Frustrating spins 1/2 on a polyhedron of 7 triangles and 3 pentagons

All 10 sites have spin s = 1/2. H = Σ J Sᵢ·Sⱼ over 18 bonds:
J = 1 on 1–2, 2–3, 2–5, 3–4, 3–8, 4–5, 4–7, 5–6, 6–7, 6–10, 7–8, 8–9
J = x on 1–9, 1–10, 3–5, 3–7, 5–7, 9–10
As x rises from 0, bound the first point x* at which the ground state's total spin changes.

Bounds are rounded outwards (lower ones down, upper ones up), and the intercepts and slopes of the states' lines are rounded up. Percentages come from the printed bounds.

Write H = A + xB. For x ≤ 0, Lieb–Mattis applies to the sublattices {1,3,5,7,9,10} and {2,4,6,8}, of spins 6×1/2 = 3 and 4×1/2 = 2, so S = 1. Let E be the lowest energy with S = 1, and F that of the other 5 sectors. Certified diagonalization (<0.1 s) gives, at x = 0:
S | multiplets | energy ≥ | slope ⟨B⟩ ≤
0 | 42 | −4.331 | −0.121
1 | 90 | −4.720 | 1.176
2 | 75 | −3.658 | 1.351
3 | 35 | −2.126 | 1.387
4 | 9 | 0.145 | 1.501
The one sector left out has energy ≥ 2.999.

Split B into solvable pieces, with S(…) summing spins:
  0.5 S(1,9,10)² ≥ 0.5×(1/2)×(3/2) = 0.375
  0.5 S(3,5,7)² ≥ 0.5×(1/2)×(3/2) = 0.375
Subtract the squares' s(s+1) terms, 3×0.75 = 2.25. So B ≥ 0.375 + 0.375 − 2.25 = −1.5. By Weyl, F ≥ −4.331 − 1.5x while E's state at x = 0 gives E ≤ −4.719 + 1.176x, so x* ≥ 0.388/2.676 ≥ 0.144.

E and F are concave, so they lie above their chords and below their states' lines ⟨A⟩ + x⟨B⟩. The spin holds while one of E's lines is under F's chords, and has changed once one of F's lines is under E's chords. A coarse scan first finds the spin changed at x = 0.5, so start there.
x = 0.5: E ≥ −4.197 with line −4.631 + 0.871x, and F ≥ −4.427 (S = 0) with line −4.284 − 0.282x.
  −4.719 + 1.176x minus F's chord is −0.388 at 0 and 0.296 at 0.5, so x* ≥ 0.5×0.388/0.684 ≥ 0.283.
  −4.284 − 0.282x minus E's chord is 0.436 at 0 and −0.228 at 0.5, so x* ≤ 0.5×0.436/0.664 ≤ 0.329.
x = 0.3: E ≥ −4.388 with line −4.695 + 1.028x, and F ≥ −4.379 (S = 0) with line −4.318 − 0.2x.
  [0, 0.3] is safe: at worst, at 0.3, −4.386 < −4.379.
  −4.695 + 1.028x minus F's chord is −0.0076 at 0.3 and 0.246 at 0.5, so x* ≥ 0.3 + 0.2×0.0076/0.2536 ≥ 0.3059.
  −4.318 − 0.2x minus E's chord is 0.01 at 0.3 and −0.221 at 0.5, so x* ≤ 0.3 + 0.2×0.01/0.231 ≤ 0.3087.
x = 0.31: E ≥ −4.3773 with line −4.6936 + 1.0206x, and F ≥ −4.3804 (S = 0) with line −4.3169 − 0.2042x.
  −4.6936 + 1.0206x minus F's chord is −0.00842 at 0.3 and 0.003186 at 0.31, so x* ≥ 0.3 + 0.01×0.00842/0.011606 ≥ 0.3072.
  −4.3169 − 0.2042x minus E's chord is 0.00984 at 0.3 and −0.002902 at 0.31, so x* ≤ 0.3 + 0.01×0.00984/0.012742 ≤ 0.3078.

So 0.3072 ≤ x* ≤ 0.3078. The width is 0.20% of the lower end, and Weyl's bound reached 47% of that end. To first order in x, S = 0 would cross at (−4.331 + 4.72)/(1.176 + 0.121) ≈ 0.300. Classical spins start to cant near 0.204. Further diagonalization finds a ground state with S = 0 at x = 0.309, 0.5, 1, 1.5, 2, 3, 5 and 10.